Raising a lower bound with batches of operators: 6 electrons in 6 orbitals of vinylsilane with the three bonds at C2 each 8° out of plane

Vinylsilane (C₂H₆Si, SMILES C=C[SiH3], with its heavy atoms numbered from the left), with the three bonds at C2 each 8° out of plane. Bond lengths in Å: C1–C2 1.32; C2–Si 1.88; C1–H5 1.08. We keep 6 electrons in 6 atom-centred combinations of RHF/cc-pVDZ orbitals, and freeze the other 26. They are 1 = sp(C1→H5), 2 = s(H5), 3 = sp(C2→Si), 4 = sp(Si→C2), 5 = p(C1), 6 = p(C2).

Let a_p and b_p remove an up and a down electron from orbital p, and E_pq = a_p†a_q + b_p†b_q. Then H = Σ h_pq E_pq + ½ Σ (pq|rs) (E_pq E_rs − δ_qr E_ps) is defined by these rounded integrals, with h_pq = h_qp and (pq|rs) = (qp|rs) = (rs|pq). Any others are set to zero. That can drop small repulsion integrals. With that and the rounding, this H is only a model of the active space. Energies are in millihartree.
h11 = −2373, h22 = −1899, h33 = −2367, h44 = −1549, h55 = −2155, h66 = −2160, h12 = −430, h13 = −42, h14 = 6, h15 = −6, h16 = −8, h23 = 20, h24 = −16, h25 = −6, h26 = 2, h34 = −380, h35 = −6, h36 = −7, h45 = −4, h46 = −31, h56 = −100
(11|11) = 820, (11|22) = 506, (11|33) = 298, (11|44) = 206, (11|55) = 604, (11|66) = 318, (22|22) = 804, (22|33) = 226, (22|44) = 186, (22|55) = 375, (22|66) = 231, (33|33) = 759, (33|44) = 389, (33|55) = 302, (33|66) = 576, (44|44) = 447, (44|55) = 205, (44|66) = 307, (55|55) = 594, (55|66) = 334, (66|66) = 603
(12|12) = 16, (13|13) = 2, (15|15) = 64, (16|16) = 2, (25|25) = 5, (34|34) = 19, (35|35) = 2, (36|36) = 60, (46|46) = 7, (56|56) = 7
(11|12) = 3, (11|13) = −10, (11|14) = 3, (11|24) = −2, (11|34) = 7, (11|35) = 2, (11|36) = 4, (11|56) = −24, (22|12) = 27, (22|13) = −6, (22|14) = 2, (22|23) = 2, (22|24) = −2, (22|26) = 2, (22|34) = 7, (22|36) = 2, (22|56) = −8, (33|12) = −5, (33|13) = −10, (33|23) = 8, (33|24) = −3, (33|34) = 26, (33|35) = −2, (33|36) = 4, (33|56) = −22, (44|13) = −5, (44|14) = −3, (44|15) = 2, (44|23) = 2, (44|24) = −3, (44|34) = 33, (44|35) = −2, (44|36) = 7, (44|46) = 8, (44|56) = −2, (55|12) = −12, (55|13) = −2, (55|14) = 3, (55|15) = 2, (55|24) = −2, (55|34) = 6, (55|35) = 2, (55|36) = 5, (55|56) = −15, (66|12) = −7, (66|23) = 5, (66|24) = −3, (66|34) = 9, (66|46) = −4, (66|56) = −16
(15|16) = −7, (15|25) = 3, (15|35) = −4, (15|36) = 5, (15|46) = 2, (16|36) = −2, (34|46) = 2, (35|36) = −7, (36|45) = 3, (36|46) = 6, (45|46) = 2

E₀ is the lowest energy of this finite-basis H for 6 electrons with total spin 0. ⟨H⟩ is linear in the moments γ_pq = ⟨E_pq⟩ and Γ(pq|rs) = ⟨E_pq E_rs⟩ − δ_qr γ_ps, the spin-free one- and two-electron reduced density matrices (RDMs). As H is real, we can take the state to be real, with γ_pq = γ_qp and Γ(pq|rs) = Γ(rs|pq) = Γ(qp|sr). Minimizing ⟨H⟩ over all values of the moments that meet a chosen set of necessary conditions is a semidefinite program, and gives a lower bound (the variational 2-RDM method, or bootstrap).

Our operators are the excitations E_pq, the triplet excitations M_pq = √6 b_p†a_q, the singlet pairs S_pq = b_q a_p + b_p a_q, the triplet pairs T_pq = √6 a_q a_p, the hole pairs S† and T†, and c_p = √2 a_p and c†. The square roots only clear fractions. Averaging a state over all directions of its spin leaves γ and Γ unchanged, so we always do so, for trial states too. Then γ and Γ determine the averages of our operators' products, through ⟨a_p†a_q⟩ = γ_pq/2, ⟨a_p†b_r†b_s a_q⟩ = [2Γ(pq|rs) + Γ(ps|rq)]/6 and ⟨a_p†a_r†a_s a_q⟩ = [Γ(pq|rs) − Γ(ps|rq)]/6, and the same with a and b exchanged.

The N-representability conditions that we impose are:
- Sum rules, two for the number of electrons and one for the total spin: Σ γ_pp = 6, Σ_r Γ(pq|rr) = 5γ_pq and Σ_r Γ(pr|rq) = −γ_pq.
- The square O†O has ⟨O†O⟩ ≥ 0 for every real combination O of the operators in a chosen basis, so that their moment matrix ⟨A†B⟩ is positive semidefinite. It has a block for each type of operator, and the constant 1 counts as type E. Complete blocks give the P (S, T), Q (S†, T†) and G (E, M) conditions.

For a cubic operator O, the three-body terms cancel in the anticommutator {O†, O} = O†O + OO†, which we take as its square. So ⟨{O†, O}⟩ ≥ 0 is one more condition on the same moments (Erdahl). Cubic operators in the basis get blocks of their own, with entries ⟨{A†, B}⟩. The blocks Ec and Ma hold the products E_pq c_r (spin 1/2) and M_pq a_r (spin 3/2), and if complete they give the T2 condition. Sc and Ta hold S_pq c_r (spin 1/2) and T_pq a_r (spin 3/2), and give T1. Not all are independent, as S_pq c_r + S_qr c_p + S_rp c_q = 0.

This H is small enough to diagonalize, so we do that first. To make a trial state, we take the main kets of the exact lowest state, and optimize and round their amplitudes. This trial state, which we don't normalize, gives an upper bound. In its kets, pq creates the singlet pair a_p†b_q† + a_q†b_p†, and pp creates a_p†b_p†.
ψ = 200|12 33 56⟩ + 181|11 33 56⟩ + 175|12 34 56⟩ + 163|11 34 56⟩ + 148|22 33 56⟩ + 145|12 33 55⟩ + 130|11 33 66⟩ + 128|12 33 66⟩ + 127|11 34 66⟩ + 126|11 33 55⟩ + 126|22 34 56⟩ + 122|12 34 66⟩ + 119|22 33 55⟩ + 107|12 34 55⟩ + 105|12 44 56⟩ + 101|11 44 56⟩ + 96|11 34 55⟩ + 91|11 44 66⟩ + 89|22 33 66⟩ + 85|22 34 55⟩ + 84|12 44 66⟩ + 82|22 34 66⟩ + 73|22 44 56⟩ + 58|12 44 55⟩ + 55|22 44 66⟩ + 53|11 44 55⟩ + 44|22 44 55⟩ + 15|11 33 45⟩ + 15|12 33 45⟩ − 13|11 23 56⟩ − 12|11 23 66⟩ − 11|11 24 66⟩ + 11|15 26 33⟩ + 11|22 33 45⟩ − 10|11 24 56⟩ + 10|11 33 46⟩ − 10|11 35 44⟩ − 10|12 35 44⟩ + 10|13 22 56⟩ + 9|12 33 46⟩ + 9|12 36 45⟩ − 9|12 55 66⟩ + 9|13 22 66⟩ + 9|15 26 34⟩ − 8|11 36 44⟩ + 8|11 36 45⟩ + 8|14 22 56⟩ + 8|14 22 66⟩ − 7|11 23 55⟩ − 7|11 55 66⟩ − 7|12 36 44⟩ − 7|22 35 44⟩ − 7|22 55 66⟩ − 7|33 55 66⟩ − 7|34 55 66⟩ + 6|13 22 55⟩ + 6|15 26 44⟩ + 6|22 33 46⟩ + 6|22 36 45⟩ − 5|11 24 55⟩ + 4|14 22 55⟩ − 4|22 36 44⟩ − 2|12 35 66⟩ − 2|24 33 56⟩
Its energy is U ≈ −9037.431, and its correlation energy, counted from the determinant of its most occupied natural orbitals, is 51. The orbitals hold 1.11, 0.90, 1.26, 0.74, 0.97 and 1.02 electrons. By the gap we mean U minus the lower bound, and by a gain or loss a rise or fall of the lower bound. We also use E₀ to judge our progress and decide when to stop.

We start with every linear and quadratic operator in the basis. The bound is then −9041.76.

For a large molecule, one solve for each operator is too slow, so here we add batches of up to 7. A candidate is an operator or small group that would give its block a negative eigenvalue at the minimizer, and its square is that of the lowest eigenvector. In each round we shortlist up to 80 candidates, by cheap estimates that use ψ. Choices are made before rounding, and ties or very near ties are broken arbitrarily. Gains, losses and computed bounds follow from the rounded gaps, so a very small gain or loss shows as zero. Moments, matrix entries, weights and other diagnostics are each rounded from unrounded values, so they can disagree in the last digits, or show as zero when small. Numbers are computed in floating point unless they are called proved. Proved bounds are rounded outwards, and the windows between them come from the printed numbers, as do percentages. By the minimizer we mean the optimal moments, taken near their analytic centre if they aren't unique.

If a square averages to −v at the minimizer, forcing it up to zero should raise the bound by about kv²/2, where k is its stiffness. A new operator often gains more than that, since it allows other squares too. One extra solve gives the stiffness of every square: 1/k = gᵀ(∇²Φ)⁻¹g, where g is the gradient of that average with respect to the independent moments, and Φ = −μ Σ log det is the interior-point solver's barrier, summed over the blocks and scalar inequalities, at the central path's point with μ = gap/200.

Candidates can overlap, if they push the minimizer the same way. With C_ij = g_iᵀ(∇²Φ)⁻¹g_j, the overlap of two is C_ij/√(C_ii C_jj), and a batch's joint estimate is the maximum of w·v − wᵀCw/2 over weights w ≥ 0. We fill batches in several ways: by violation per operator, by estimate per operator, by whatever adds most to the joint estimate per operator, and by estimate within each of the two most promising blocks, if that gives a full batch that is new. To offset the factors √6, we divide the violations in blocks Ma and Ta by 1.5 before comparing them. We then solve again for each batch and keep the best. The gains of single candidates and pairs are shown only for comparison, and the pairs are mostly those with the lowest and highest overlaps.

The dual solution is a certificate: it writes ⟨H⟩ as the bound plus nonnegative terms, such as weighted squares. A term's slack is its value in ψ, so the slacks add up to the gap and show where the bound, or ψ, falls short. In a tight certificate, an operator's square can therefore have a large weight only if the operator nearly annihilates ψ. A certificate's split into squares isn't unique, so squares that we quote in different places can come from different splits.

Round 1. The gap is 4.33.
Slack in each block or other part of the certificate, leaving out any that rounds to zero: E 2.73, M 0.82, S 0.25, S† 0.19, T 0.31, T† 0.03.
The candidates in any of the batches:
add | lowest eigenvector of the enlarged matrix | eigenvalue −v | eigenvector's square in ψ | k | kv²/2 | gain
E51c2, E52c1, E62c3, E63c2 | 0.8 E51c2 − 0.6 E52c1 + 0.06 E63c2 − 0.05 E62c3 | −0.0091 | 0.0083 | 5800 | 0.24 | 0.25
E61c2, E62c1 | 0.8 E62c1 − 0.6 E61c2 | −0.0085 | 0.0069 | 5600 | 0.20 | 0.19
M11a2, M51a6, M52a5 | M11a2 − 0.2 M51a6 + 0.2 M52a5 | −0.0050 | 0.0062 | 11000 | 0.14 | 0.16
M21a6, M22a5, M33a5, M65a6 | M65a6 + 0.2 M22a5 − 0.1 M21a6 + 0.05 M33a5 | −0.011 | 0.0066 | 4300 | 0.26 | 0.27
S11c5, S44c5, S55c6 | S55c6 + 0.07 S11c5 + 0.05 S44c5 | −0.0073 | 0.012 | 2400 | 0.06 | 0.10
S15c6, S16c5 | 0.8 S15c6 − 0.7 S16c5 | −0.0036 | 0.0093 | 5300 | 0.03 | 0.05
T12a4 | T12a4 | −0.0000051 | 0.0023 | 29000 | <0.01 | 0.00
Some pairs of them:
one | other | overlap | gain from both
E51c2, E52c1, E62c3, E63c2 | S11c5, S44c5, S55c6 | 0.19 | 0.28
E61c2, E62c1 | M21a6, M22a5, M33a5, M65a6 | 0.62 | 0.28
M11a2, M51a6, M52a5 | S15c6, S16c5 | 0.58 | 0.16
S11c5, S44c5, S55c6 | T12a4 | 0.03 | 0.10
The batches:
filled by | candidates | sum of estimates | joint estimate | gain
most violated | E61c2, E62c1; S11c5, S44c5, S55c6; S15c6, S16c5 | 0.29 | 0.22 | 0.22
highest estimates | E61c2, E62c1; M21a6, M22a5, M33a5, M65a6; T12a4 | 0.46 | 0.28 | 0.28
best joint estimate | E61c2, E62c1; E51c2, E52c1, E62c3, E63c2; T12a4 | 0.44 | 0.33 | 0.35
block Ma only | M21a6, M22a5, M33a5, M65a6; M11a2, M51a6, M52a5 | 0.40 | 0.28 | 0.30
We keep E51c2, E52c1, E61c2, E62c1, E62c3, E63c2 and T12a4.

Round 2. The gap is 3.98.
Terms with most slack, taking at most one from each block: the square of E51 + 0.98 E62 − 0.88 E15 − 0.77 E26 + … with weight 15 has 0.6; the square of M22 + 0.94 M11 + 0.68 M66 + 0.49 M55 + … with weight 58 has 0.30; the square of E51c2 − 0.86 E52c1 − 0.27 E62c1 + 0.23 E61c2 + … with weight 22 has 0.22.
The off-diagonal moments that lower the minimizer's energy most, relative to ψ, are γ13 = 0.049 (0.039 in ψ; coefficient −84 in ⟨H⟩, counting every term with this moment), Γ(15|51) = −0.571 (−0.559 in ψ; coefficient 64 in ⟨H⟩), Γ(36|63) = −0.667 (−0.655 in ψ; coefficient 60 in ⟨H⟩) and Γ(15|15) = −0.014 (−0.005 in ψ; coefficient 64 in ⟨H⟩).
The candidates in any of the batches:
add | eigenvector | −v | in ψ | k | kv²/2 | gain
E51c1 | 0.8 E62c1 − 0.5 E61c2 + 0.2 E51c1 − 0.1 E51c2 + … | −0.0030 | 0.0030 | 24000 | 0.11 | 0.11
E52c2 | 0.8 E62c1 − 0.5 E61c2 + 0.2 E52c2 + 0.1 E51c2 + … | −0.0025 | 0.0035 | 20000 | 0.06 | 0.07
E54c1 | 0.6 E51c2 − 0.6 E52c1 + 0.4 E62c1 − 0.06 E54c1 + … | −0.0030 | 0.0045 | 12000 | 0.05 | 0.09
E61c1 | 0.8 E51c2 − 0.6 E52c1 + 0.2 E61c1 − 0.05 E62c3 + … | −0.0026 | 0.0042 | 28000 | 0.09 | 0.10
E61c3 | 0.6 E51c2 − 0.5 E52c1 + 0.5 E62c1 − 0.05 E61c3 + … | −0.0029 | 0.0043 | 19000 | 0.08 | 0.09
E62c2 | 0.8 E51c2 − 0.5 E52c1 + 0.3 E62c2 + 0.05 E63c2 + … | −0.0034 | 0.0043 | 29000 | 0.17 | 0.14
E62c4 | 0.6 E51c2 − 0.5 E52c1 + 0.4 E62c1 − 0.06 E62c4 + … | −0.0030 | 0.0043 | 19000 | 0.09 | 0.09
E63c1 | 0.6 E51c2 − 0.5 E52c1 + 0.5 E62c1 + 0.06 E63c1 + … | −0.0035 | 0.0044 | 11000 | 0.07 | 0.10
E64c2 | 0.6 E51c2 − 0.5 E52c1 + 0.5 E62c1 + 0.06 E64c2 + … | −0.0033 | 0.0044 | 11000 | 0.06 | 0.09
S11c3, S36c5, S66c3, S66c4 | 0.8 S36c5 + 0.5 S66c4 + 0.1 S66c3 + 0.02 S11c3 | −0.0047 | 0.0062 | 8200 | 0.09 | 0.10
S36c5, S66c3, S66c4 | 0.8 S36c5 + 0.5 S66c4 + 0.1 S66c3 | −0.0040 | 0.0061 | 8200 | 0.07 | 0.08
S44c5, S55c6, S66c5 | 0.8 S55c6 − 0.6 S66c5 + 0.04 S44c5 | −0.0054 | 0.0048 | 2600 | 0.04 | 0.06
Some pairs of them:
one | other | overlap | gain from both
E61c1 | E63c1 | 0.16 | 0.23
E61c1 | S44c5, S55c6, S66c5 | −0.04 | 0.16
E61c3 | E62c4 | 0.97 | 0.11
E63c1 | E64c2 | 0.96 | 0.10
The batches:
filled by | candidates | sum of estimates | joint estimate | gain
most violated | E63c1; E62c2; E64c2; E51c1; E54c1; E62c4; E61c3 | 0.63 | 0.23 | 0.40
highest estimates | E62c2; E51c1; E61c1; E62c4; E61c3; E63c1; E52c2 | 0.67 | 0.25 | 0.44
best joint estimate | E62c2; E52c2; S36c5, S66c3, S66c4; E63c1; E51c1 | 0.48 | 0.30 | 0.43
block Sc only | S11c3, S36c5, S66c3, S66c4; S44c5, S55c6, S66c5 | 0.13 | 0.12 | 0.17
We keep E51c1, E52c2, E61c1, E61c3, E62c2, E62c4 and E63c1. The new certificate has E61c3 in the square of E62c1 − 0.74 E61c2 − 0.29 E51c2 − 0.09 E61c3 + …, with weight 22.

Round 3. The gap is 3.54.
The candidates in any of the batches:
add | eigenvector | −v | in ψ | k | kv²/2 | gain
E15c1 | 0.7 E62c1 − 0.5 E61c2 + 0.3 E51c2 − 0.04 E15c1 + … | −0.0021 | 0.0022 | 44000 | 0.10 | 0.09
E15c2 | 0.6 E51c2 − 0.4 E52c1 + 0.4 E62c1 + 0.04 E15c2 + … | −0.0018 | 0.0020 | 54000 | 0.09 | 0.09
E16c1 | 0.8 E51c2 − 0.5 E52c1 + 0.2 E62c1 + 0.03 E16c1 + … | −0.0018 | 0.0024 | 71000 | 0.12 | 0.10
E16c2 | 0.5 E51c2 + 0.5 E62c1 − 0.4 E61c2 − 0.03 E16c2 + … | −0.0014 | 0.0016 | 57000 | 0.06 | 0.07
E25c2 | 0.7 E62c1 − 0.5 E61c2 + 0.3 E51c2 + 0.04 E25c2 + … | −0.0022 | 0.0021 | 43000 | 0.10 | 0.10
E26c1 | 0.6 E62c1 − 0.5 E61c2 + 0.4 E51c2 + 0.03 E26c1 + … | −0.0011 | 0.0016 | 61000 | 0.04 | 0.05
E26c2 | 0.8 E51c2 − 0.5 E52c1 + 0.2 E62c1 − 0.04 E26c2 + … | −0.0024 | 0.0028 | 59000 | 0.17 | 0.14
E53c2 | 0.7 E62c1 − 0.5 E61c2 − 0.4 E51c2 + 0.08 E53c2 + … | −0.0013 | 0.0030 | 16000 | 0.01 | 0.03
S12c3, S36c5, S66c3, S66c4 | 0.8 S36c5 + 0.5 S66c4 + 0.1 S66c3 + 0.021 S12c3 | −0.0046 | 0.0066 | 8100 | 0.09 | 0.08
S22c4, S23c1, S24c1 | 0.8 S23c1 + 0.5 S22c4 − 0.3 S24c1 | −0.0046 | 0.014 | 1500 | 0.02 | 0.00
S36c5, S66c3, S66c4 | 0.8 S36c5 + 0.5 S66c4 + 0.1 S66c3 | −0.0036 | 0.0061 | 8100 | 0.05 | 0.05
T12a5, T12a6 | 0.9 T12a5 − 0.5 T12a6 + … | −0.0018 | 0.00046 | 32000 | 0.05 | 0.06
Some pairs of them:
one | other | overlap | gain from both
E15c1 | E25c2 | 0.98 | 0.15
E15c2 | E16c2 | 0.90 | 0.13
E16c1 | E26c2 | 0.97 | 0.18
S36c5, S66c3, S66c4 | T12a5, T12a6 | −0.16 | 0.14
The batches:
filled by | candidates | sum of estimates | joint estimate | gain
most violated | E26c2; E25c2; E15c1; E16c1; E15c2; E16c2; E53c2 | 0.65 | 0.19 | 0.42
highest estimates | E26c2; E16c1; E25c2; E15c1; E15c2; E16c2; E26c1 | 0.68 | 0.17 | 0.41
best joint estimate | E26c2; T12a5, T12a6; E53c2; S36c5, S66c3, S66c4 | 0.28 | 0.35 | 0.35
block Sc only | S12c3, S36c5, S66c3, S66c4; S22c4, S23c1, S24c1 | 0.11 | 0.11 | 0.10
We keep E15c1, E15c2, E16c1, E16c2, E25c2, E26c2 and E53c2. The new certificate has E16c1 in the square of E51c2 − 0.68 E52c1 − 0.46 E62c1 + 0.08 E16c1 + …, with weight 37.

Round 4. The gap is 3.12.
Slack by part: E 1.56, M 0.54, S 0.22, S† 0.28, T 0.14, T† 0.11, Ec 0.27.
The candidates in any of the batches:
add | eigenvector | −v | in ψ | k | kv²/2 | gain
E12c1 | 0.6 E62c1 + 0.5 E51c2 − 0.4 E61c2 + 0.02 E12c1 + … | −0.0013 | 0.0031 | 20000 | 0.02 | 0.04
E12c6 | 0.7 E51c2 − 0.5 E52c1 + 0.2 E62c2 − 0.03 E12c6 + … | −0.00063 | 0.0023 | 100000 | 0.02 | 0.04
E22c1 | 0.6 E62c1 + 0.5 E51c2 − 0.5 E61c2 + 0.023 E22c1 + … | −0.0012 | 0.0030 | 21000 | 0.02 | 0.04
E54c1 | 0.7 E54c1 + 0.4 E63c1 − 0.4 E53c2 + 0.2 E62c1 + … | −0.0040 | 0.015 | 2300 | 0.02 | 0.01
E55c1 | 0.8 E62c1 − 0.6 E61c2 + 0.2 E52c2 + 0.019 E55c1 + … | −0.00094 | 0.0029 | 36000 | 0.02 | 0.03
E61c5 | 0.8 E62c1 − 0.6 E61c2 + 0.3 E52c2 − 0.03 E61c5 + … | −0.0012 | 0.0031 | 25000 | 0.02 | 0.04
E65c1 | 0.8 E62c1 − 0.6 E61c2 + 0.2 E52c2 + 0.02 E65c1 + … | −0.0013 | 0.0032 | 23000 | 0.02 | 0.04
S36c5, S66c3, S66c4 | 0.8 S36c5 + 0.5 S66c4 + 0.1 S66c3 | −0.0033 | 0.0062 | 7900 | 0.04 | 0.05
T12a5, T12a6 | 0.9 T12a5 − 0.5 T12a6 + 0.07 T12a4 | −0.0022 | 0.00037 | 28000 | 0.07 | 0.07
T13a5, T13a6, T14a6, T23a6 | 0.8 T14a6 − 0.5 T23a6 − 0.3 T13a5 + 0.2 T13a6 + … | −0.0082 | 0.020 | 970 | 0.03 | 0.01
T34a5, T34a6 | 0.8 T34a6 + 0.5 T34a5 + 0.1 T12a4 | −0.0022 | 0.00032 | 17000 | 0.04 | 0.07
Some pairs of them:
one | other | overlap | gain from both
E12c1 | E22c1 | 0.99 | 0.04
E22c1 | T12a5, T12a6 | −0.26 | 0.13
E55c1 | E61c5 | 0.81 | 0.04
E61c5 | E65c1 | 0.97 | 0.04
The batches:
filled by | candidates | sum of estimates | joint estimate | gain
most violated | E54c1; T13a5, T13a6, T14a6, T23a6; E12c1; E65c1 | 0.09 | 0.05 | 0.06
highest estimates | T12a5, T12a6; E12c6; T34a5, T34a6; E65c1; E54c1 | 0.17 | 0.14 | 0.21
best joint estimate | T12a5, T12a6; E12c1; S36c5, S66c3, S66c4; E12c6 | 0.15 | 0.21 | 0.24
block Ec only | E12c6; E65c1; E54c1; E61c5; E12c1; E22c1; E55c1 | 0.14 | 0.06 | 0.13
We keep E12c1, E12c6, S36c5, S66c3, S66c4, T12a5 and T12a6.

Round 5. The gap is 2.882.
Terms with most slack: the square of E44 + 0.97 E22 − 0.79 E63 − 3.41 + … with weight 21 has 0.33; the square of M22 + 0.92 M11 + 0.79 M66 + 0.63 M55 + … with weight 43 has 0.23.
Off the diagonal, the energy is lowered most by γ13 = 0.051 (0.039 in ψ; coefficient −84 in ⟨H⟩), Γ(36|63) = −0.666 (−0.655 in ψ; coefficient 60 in ⟨H⟩), Γ(15|15) = −0.012 (−0.005 in ψ; coefficient 64 in ⟨H⟩) and γ46 = 0.052 (0.045 in ψ; coefficient −62 in ⟨H⟩).
The candidates in any of the batches:
add | eigenvector | −v | in ψ | k | kv²/2 | gain
E11c5 | 0.7 E62c1 − 0.5 E61c2 − 0.3 E51c2 − 0.1 E11c5 + … | −0.0014 | 0.0031 | 27000 | 0.026 | 0.041
E26c1 | 0.7 E51c2 − 0.5 E52c1 − 0.2 E51c1 + 0.2 E26c1 + … | −0.0013 | 0.0026 | 24000 | 0.020 | 0.046
E53c1 | 0.8 E51c2 − 0.6 E52c1 + 0.2 E61c1 − 0.08 E53c1 + … | −0.00069 | 0.0024 | 33000 | 0.008 | 0.016
E54c1 | 0.7 E54c1 + 0.4 E63c1 − 0.4 E53c2 + 0.3 E62c1 + … | −0.0035 | 0.015 | 2000 | 0.012 | 0.010
S11c3, S11c4, S12c4, S22c3 | 0.7 S12c4 − 0.4 S11c3 − 0.4 S22c3 − 0.2 S36c5 + … | −0.0092 | 0.040 | 280 | 0.012 | 0.050
S11c4, S13c2 | 0.8 S36c5 + 0.5 S66c4 − 0.4 S13c2 − 0.2 S11c4 + … | −0.0029 | 0.0087 | 14000 | 0.059 | 0.081
S12c4, S22c3 | 0.8 S36c5 + 0.5 S66c4 + 0.2 S22c3 − 0.2 S12c4 + … | −0.0016 | 0.0085 | 24000 | 0.031 | 0.043
S26c5 | 0.8 S36c5 + 0.5 S66c4 + 0.1 S66c3 − 0.03 S26c5 | −0.00064 | 0.0055 | 44000 | 0.009 | 0.019
S45c6 | 0.8 S36c5 + 0.5 S66c4 − 0.3 S45c6 − 0.04 S66c3 | −0.0018 | 0.0059 | 8600 | 0.014 | 0.030
S66c2 | 0.8 S36c5 + 0.5 S66c4 + 0.1 S66c3 − 0.022 S66c2 | −0.00056 | 0.0056 | 46000 | 0.007 | 0.016
T13a5 | T12a5 − 0.1 T12a6 − 0.04 T12a4 + 0.03 T13a5 | −0.00074 | 0.00072 | 150000 | 0.041 | 0.061
T13a6 | 0.9 T12a6 − 0.3 T12a4 − 0.2 T12a5 + 0.06 T13a6 | −0.0019 | 0.0020 | 13000 | 0.023 | 0.062
T23a6, T24a6 | 0.9 T12a6 − 0.3 T12a4 − 0.1 T12a5 + 0.06 T24a6 + … | −0.0021 | 0.0013 | 14000 | 0.031 | 0.082
T24a5 | 0.9 T12a5 − 0.3 T12a6 + 0.05 T12a4 + 0.023 T24a5 | −0.00069 | 0.00078 | 160000 | 0.038 | 0.051
T34a5 | 0.8 T12a5 + 0.4 T34a5 − 0.4 T12a6 + 0.3 T12a4 | −0.0012 | 0.0012 | 21000 | 0.015 | 0.053
T34a6 | 0.6 T12a5 − 0.6 T34a6 − 0.5 T12a6 + 0.1 T12a4 | −0.00094 | 0.0011 | 26000 | 0.011 | 0.046
Some pairs of them:
one | other | overlap | gain from both
E26c1 | S11c4, S13c2 | −0.14 | 0.129
E53c1 | T13a5 | −0.23 | 0.086
S26c5 | S66c2 | 0.86 | 0.032
T13a6 | T23a6, T24a6 | 0.95 | 0.098
The batches:
filled by | candidates | sum of estimates | joint estimate | gain
most violated | E54c1; S11c3, S11c4, S12c4, S22c3; S45c6; E11c5 | 0.064 | 0.055 | 0.119
highest estimates | T13a5; T24a5; S11c4, S13c2; E11c5; T13a6; E26c1 | 0.207 | 0.16 | 0.261
best joint estimate | T13a5; S11c4, S13c2; E26c1; E53c1; T13a6; S45c6 | 0.165 | 0.17 | 0.271
block Ta only | T13a5; T24a5; T13a6; T23a6, T24a6; T34a5; T34a6 | 0.159 | 0.072 | 0.206
block Sc only | S11c4, S13c2; S12c4, S22c3; S45c6; S26c5; S66c2 | 0.120 | 0.071 | 0.165
We keep E26c1, E53c1, S11c4, S13c2, S45c6, T13a5 and T13a6.

Round 6. The gap is 2.611.
The candidates in any of the batches:
add | eigenvector | −v | in ψ | k | kv²/2 | gain
S11c2 | 0.7 S36c5 + 0.4 S66c4 + 0.4 S11c2 − 0.3 S13c2 + … | −0.0011 | 0.0055 | 20000 | 0.012 | 0.031
S22c1 | 0.6 S22c1 − 0.6 S36c5 − 0.4 S66c4 + 0.3 S13c2 + … | −0.0016 | 0.0045 | 18000 | 0.023 | 0.047
S22c4 | 0.7 S36c5 + 0.4 S66c4 − 0.4 S13c2 + 0.1 S22c4 + … | −0.0014 | 0.0071 | 14000 | 0.014 | 0.031
S26c5 | 0.8 S36c5 + 0.5 S66c4 − 0.2 S13c2 − 0.03 S26c5 + … | −0.00039 | 0.0055 | 90000 | 0.007 | 0.015
S33c2 | 0.8 S36c5 + 0.5 S66c4 − 0.3 S13c2 + 0.017 S33c2 + … | −0.00049 | 0.0065 | 83000 | 0.010 | 0.020
S36c4, S46c3, S66c5 | 0.7 S66c5 − 0.4 S36c4 + 0.3 S46c3 − 0.3 S36c5 + … | −0.0031 | 0.0045 | 6800 | 0.033 | 0.048
S55c6 | 0.6 S55c6 − 0.6 S36c5 − 0.4 S66c4 + 0.2 S13c2 + … | −0.0022 | 0.0045 | 3300 | 0.008 | 0.011
T13a4, T15a6, T45a6 | 0.6 T13a4 + 0.6 T45a6 − 0.3 T15a6 − 0.3 T12a5 + … | −0.0036 | 0.0014 | 2900 | 0.019 | 0.029
T13a4, T45a6 | 0.7 T13a4 + 0.6 T45a6 − 0.3 T12a5 + 0.2 T12a4 + … | −0.0032 | 0.0019 | 2300 | 0.012 | 0.013
T14a5 | T12a5 + 0.2 T12a6 − 0.07 T12a4 + 0.04 T14a5 + … | −0.00057 | 0.00033 | 100000 | 0.016 | 0.034
T14a6 | 0.9 T12a5 − 0.4 T12a6 + 0.1 T13a5 − 0.1 T14a6 + … | −0.0016 | 0.0016 | 17000 | 0.022 | 0.044
T23a5 | T12a5 + 0.3 T12a6 − 0.1 T12a4 + 0.08 T23a5 + … | −0.00089 | 0.00043 | 48000 | 0.019 | 0.040
T23a6 | 0.9 T12a5 − 0.5 T12a6 + 0.07 T13a5 − 0.06 T23a6 + … | −0.0010 | 0.0012 | 51000 | 0.026 | 0.056
Some pairs of them:
one | other | overlap | gain from both
S11c2 | S22c1 | 0.23 | 0.078
S26c5 | S33c2 | 0.71 | 0.033
S26c5 | T14a6 | −0.23 | 0.072
T14a5 | T23a5 | 0.90 | 0.041
The batches:
filled by | candidates | sum of estimates | joint estimate | gain
most violated | S55c6; S22c1; S22c4; T13a4, T45a6; S11c2; T14a6 | 0.091 | 0.065 | 0.169
highest estimates | T23a6; S22c1; T14a6; T23a5; T14a5; S22c4; S11c2 | 0.132 | 0.063 | 0.175
best joint estimate | T23a6; S22c1; T23a5; S36c4, S46c3, S66c5; S26c5 | 0.108 | 0.093 | 0.183
block Sc only | S22c1; S22c4; S36c4, S46c3, S66c5; S11c2; S33c2 | 0.092 | 0.059 | 0.162
block Ta only | T23a6; T14a6; T23a5; T14a5; T13a4, T15a6, T45a6 | 0.102 | 0.054 | 0.124
We keep S22c1, S26c5, S36c4, S46c3, S66c5, T23a5 and T23a6.

Round 7. The gap is 2.428.
The candidates in any of the batches:
add | eigenvector | −v | in ψ | k | kv²/2 | gain
E11c5 | 0.7 E62c1 − 0.5 E61c2 + 0.3 E52c2 − 0.09 E11c5 + … | −0.00061 | 0.0020 | 32000 | 0.006 | 0.013
E22c6 | 0.6 E51c2 + 0.5 E62c1 − 0.4 E52c1 − 0.022 E22c6 + … | −0.00024 | 0.0018 | 270000 | 0.008 | 0.018
E35c1 | 0.8 E62c1 − 0.6 E61c2 + 0.2 E52c2 + 0.03 E35c1 + … | −0.00067 | 0.0023 | 34000 | 0.008 | 0.017
E46c2 | 0.8 E51c2 − 0.6 E52c1 + 0.1 E61c1 + 0.02 E46c2 + … | −0.00036 | 0.0023 | 95000 | 0.006 | 0.017
E52c6 | 0.8 E51c2 − 0.5 E52c1 − 0.2 E62c1 + 0.021 E52c6 + … | −0.00055 | 0.0025 | 58000 | 0.009 | 0.023
E55c6 | 0.8 E51c2 − 0.5 E52c1 + 0.2 E62c2 − 0.03 E55c6 + … | −0.00026 | 0.0023 | 200000 | 0.007 | 0.018
E56c2 | 0.8 E51c2 − 0.5 E52c1 − 0.2 E62c1 − 0.013 E56c2 + … | −0.00050 | 0.0025 | 56000 | 0.007 | 0.018
S13c4, S22c4, S44c3, S55c4 | 0.7 S44c3 − 0.5 S66c5 − 0.3 S55c4 + 0.2 S66c4 + … | −0.0068 | 0.0060 | 3200 | 0.074 | 0.111
S26c4 | 0.7 S36c4 − 0.6 S46c3 − 0.2 S66c5 − 0.05 S26c4 + … | −0.0021 | 0.0043 | 19000 | 0.042 | 0.052
S33c4 | 0.6 S66c5 + 0.5 S33c4 − 0.4 S36c4 + 0.4 S46c3 + … | −0.0026 | 0.0046 | 12000 | 0.041 | 0.061
S33c6 | 0.9 S66c5 − 0.3 S36c4 + 0.3 S46c3 + 0.05 S33c6 + … | −0.0022 | 0.0047 | 7800 | 0.019 | 0.040
S35c6 | 0.5 S36c4 − 0.5 S35c6 + 0.4 S36c5 − 0.4 S46c3 + … | −0.0022 | 0.0055 | 4900 | 0.012 | 0.020
S36c2 | 0.6 S66c5 − 0.5 S36c4 + 0.4 S46c3 + 0.05 S36c2 + … | −0.0018 | 0.0045 | 30000 | 0.049 | 0.059
S44c5 | 0.6 S36c4 − 0.6 S66c5 − 0.4 S46c3 + 0.1 S44c5 + … | −0.0037 | 0.0043 | 13000 | 0.089 | 0.117
S44c6 | 0.9 S66c5 − 0.4 S36c4 + 0.3 S46c3 + 0.04 S44c6 + … | −0.0021 | 0.0048 | 9000 | 0.020 | 0.043
S45c2 | 0.6 S36c4 − 0.5 S46c3 − 0.4 S66c5 − 0.04 S45c2 + … | −0.0014 | 0.0040 | 43000 | 0.042 | 0.048
S46c1 | 0.5 S36c4 − 0.5 S66c5 − 0.5 S46c3 − 0.04 S46c1 + … | −0.0020 | 0.0042 | 32000 | 0.064 | 0.065
S55c6 | 0.7 S55c6 − 0.4 S36c4 + 0.4 S66c5 + 0.3 S46c3 + … | −0.0037 | 0.0035 | 5400 | 0.037 | 0.058
Some pairs of them:
one | other | overlap | gain from both
E52c6 | E56c2 | 0.97 | 0.023
E52c6 | S35c6 | −0.08 | 0.049
E55c6 | S26c4 | 0.03 | 0.066
S33c6 | S44c6 | 0.97 | 0.043
The batches:
filled by | candidates | sum of estimates | joint estimate | gain
most violated | S55c6; S44c5; S33c4; S35c6; S33c6; S26c4; S44c6 | 0.260 | 0.13 | 0.362
highest estimates | S44c5; S46c1; S36c2; S26c4; S45c2; S33c4; S55c6 | 0.364 | 0.16 | 0.403
best joint estimate | S44c5; S46c1; S13c4, S22c4, S44c3, S55c4; S26c4 | 0.269 | 0.19 | 0.417
block Ec only | E52c6; E35c1; E22c6; E56c2; E55c6; E46c2; E11c5 | 0.051 | 0.021 | 0.095
We keep S13c4, S22c4, S26c4, S44c3, S44c5, S46c1 and S55c4. The new certificate has S44c5 in the square of S36c4 − 0.7 S46c3 − 0.69 S66c5 + 0.1 S44c5 − 0.04 S55c4 + …, with weight 37, and its cross terms with S44c5 supply −1.3 of the coefficient −8 of γ45 in ⟨H⟩.

Round 8. The gap is 2.011.
Terms with most slack: the square of E66 + 0.77 E33 + 0.41 E44 − 2.78 + … with weight 265 has 0.23; the square of S36c4 − 0.94 S66c5 + 0.8 S36c5 − 0.72 S46c3 + … with weight 17 has 0.19.
The candidates in any of the batches:
add | eigenvector | −v | in ψ | k | kv²/2 | gain
E54c1 | 0.6 E62c1 − 0.4 E61c2 + 0.3 E54c1 + 0.3 E51c2 + … | −0.0025 | 0.0042 | 3400 | 0.011 | 0.018
S11c2 | 0.7 S22c1 − 0.6 S11c2 + 0.3 S44c3 + 0.2 S13c2 + … | −0.0022 | 0.0018 | 8200 | 0.020 | 0.025
S16c2 | 0.9 S66c5 + 0.2 S36c5 − 0.2 S44c3 − 0.05 S16c2 + … | −0.0012 | 0.0030 | 23000 | 0.017 | 0.035
S23c4 | 0.9 S44c3 − 0.2 S66c5 − 0.2 S55c4 − 0.07 S23c4 + … | −0.0024 | 0.0019 | 18000 | 0.052 | 0.054
S24c3 | 0.9 S44c3 − 0.3 S66c5 − 0.2 S55c4 − 0.07 S24c3 + … | −0.0023 | 0.0021 | 21000 | 0.056 | 0.056
S33c1 | 0.9 S44c3 − 0.3 S66c5 − 0.2 S55c4 + 0.04 S33c1 + … | −0.0024 | 0.0021 | 20000 | 0.058 | 0.056
S34c2 | 0.9 S44c3 − 0.2 S66c5 − 0.2 S55c4 + 0.04 S34c2 + … | −0.0024 | 0.0020 | 22000 | 0.063 | 0.058
S34c5 | 0.6 S36c4 − 0.4 S36c5 − 0.4 S46c3 + 0.04 S34c5 + … | −0.0014 | 0.0029 | 50000 | 0.049 | 0.058
S35c4 | 0.7 S36c4 − 0.4 S46c3 − 0.4 S36c5 − 0.07 S35c4 + … | −0.0015 | 0.0028 | 45000 | 0.051 | 0.069
S35c6 | 0.6 S35c6 − 0.5 S36c5 + 0.4 S45c6 + 0.3 S66c3 + … | −0.0048 | 0.0050 | 1700 | 0.020 | 0.021
S44c1 | 0.9 S44c3 − 0.3 S66c5 − 0.2 S55c4 + 0.04 S44c1 + … | −0.0021 | 0.0020 | 21000 | 0.046 | 0.048
S56c3 | 0.7 S36c5 + 0.4 S56c3 − 0.4 S45c6 − 0.3 S66c3 + … | −0.0026 | 0.0037 | 4800 | 0.016 | 0.021
T13a4 | 0.7 T13a4 + 0.6 T12a4 + 0.3 T12a6 − 0.2 T12a5 + … | −0.0021 | 0.0022 | 5000 | 0.011 | 0.011
T14a6, T34a5 | 0.7 T34a5 + 0.5 T12a5 − 0.3 T14a6 + 0.3 T12a4 + … | −0.0044 | 0.0032 | 2100 | 0.020 | 0.029
T15a6, T25a6, T45a6 | 0.5 T25a6 + 0.5 T45a6 − 0.4 T15a6 − 0.4 T12a6 + … | −0.0044 | 0.0012 | 2400 | 0.023 | 0.022
T34a6 | 0.8 T34a6 + 0.5 T12a6 − 0.1 T12a4 − 0.08 T13a6 + … | −0.0014 | 0.00089 | 14000 | 0.014 | 0.044
Some pairs of them:
one | other | overlap | gain from both
S11c2 | T34a6 | −0.13 | 0.079
S33c1 | S34c2 | 0.92 | 0.068
S34c2 | S44c1 | 0.95 | 0.063
S35c6 | S56c3 | 0.97 | 0.021
The batches:
filled by | candidates | sum of estimates | joint estimate | gain
most violated | S35c6; S56c3; E54c1; S23c4; S33c1; S34c2; S24c3 | 0.276 | 0.093 | 0.113
highest estimates | S34c2; S33c1; S24c3; S23c4; S35c4; S34c5; S44c1 | 0.375 | 0.12 | 0.205
best joint estimate | S34c2; S35c4; S11c2; T13a4; T34a6; S16c2; S35c6 | 0.196 | 0.21 | 0.304
block Ta only | T34a6; T13a4; T14a6, T34a5; T15a6, T25a6, T45a6 | 0.068 | 0.057 | 0.145
We keep S11c2, S16c2, S34c2, S35c4, S35c6, T13a4 and T34a6.

With 56 operators added, the bound is −9039.138 and the gap is 1.707. We stop here to keep the program small.

To judge what completing one block would gain, we can add up kv²/2 over the negative eigenvectors that it would have at the last minimizer:
block | lowest eigenvalue | Σ kv²/2 | gain
Ec | −0.017 | 2.5 | 1.260
Ma | −0.014 | 0.64 | 0.702
Sc | −0.016 | 0.42 | 0.760
Ta | −0.0066 | 0.11 | 0.107
Completing every cubic block would leave a gap of 0.447.

The sum-of-squares certificate for the conditions that we chose, rounded to rational numbers and verified in exact arithmetic, proves E₀ ≥ −9039.138. These are some of its main squares:
weight | operator | slack
298 | E33 + 0.61 E66 − 0.5 E34 − 2.01 + … | 0.15
267 | E22 + 0.62 E12 − 0.48 E21 − 1.36 + … | 0.10
53 | E51c2 − 0.67 E52c1 + 0.24 E62c2 + 0.17 E62c1 + … | 0.14
48 | S36c4 − 0.69 S46c3 − 0.44 S66c5 + 0.12 S44c5 + … | 0.10
23 | E62c1 − 0.74 E61c2 + 0.31 E52c2 − 0.08 E51c1 + … | 0.06
19 | S36c5 + 0.59 S66c4 − 0.47 S22c1 − 0.38 S13c2 + … | 0.15
To see why S36c4 and S46c3 go together, note that S36c4|12 34 56⟩ = S46c3|12 34 56⟩ and S36c4|12 36 45⟩ = −2 S46c3|12 34 56⟩. In ψ, |12 34 56⟩ and |12 36 45⟩ have amplitudes 175 and 9, so they cancel in S36c4 − 0.9 S46c3. Its square averages to 0.015 in ψ, against 0.48 for S36c4 alone.
Note that (E62c1)†|12 34 56⟩ = (E61c2)†|12 34 56⟩ and (E62c1)†|15 26 34⟩ = −2 (E61c2)†|12 34 56⟩. In ψ, |12 34 56⟩ and |15 26 34⟩ have amplitudes 175 and 9, so they cancel in the adjoint of E62c1 − 0.9 E61c2. Its square averages to 0.010 in ψ, against 0.52 for E62c1 alone.
Note that S36c5|12 33 56⟩ = −0.5 S66c4|12 34 66⟩. These kets have amplitudes 200 and 122 in ψ, so they cancel in S36c5 + 0.82 S66c4. Its square averages to 0.088 in ψ, against 0.62 for S36c5 alone.

With the trial state, we have proved −9039.138 ≤ E₀ ≤ −9037.430, a window of 1.708, or 3.3% of ψ's correlation energy. Our earlier diagonalization gave E₀ ≈ −9037.830, so the lower bound is off by 1.308 and the upper by 0.400.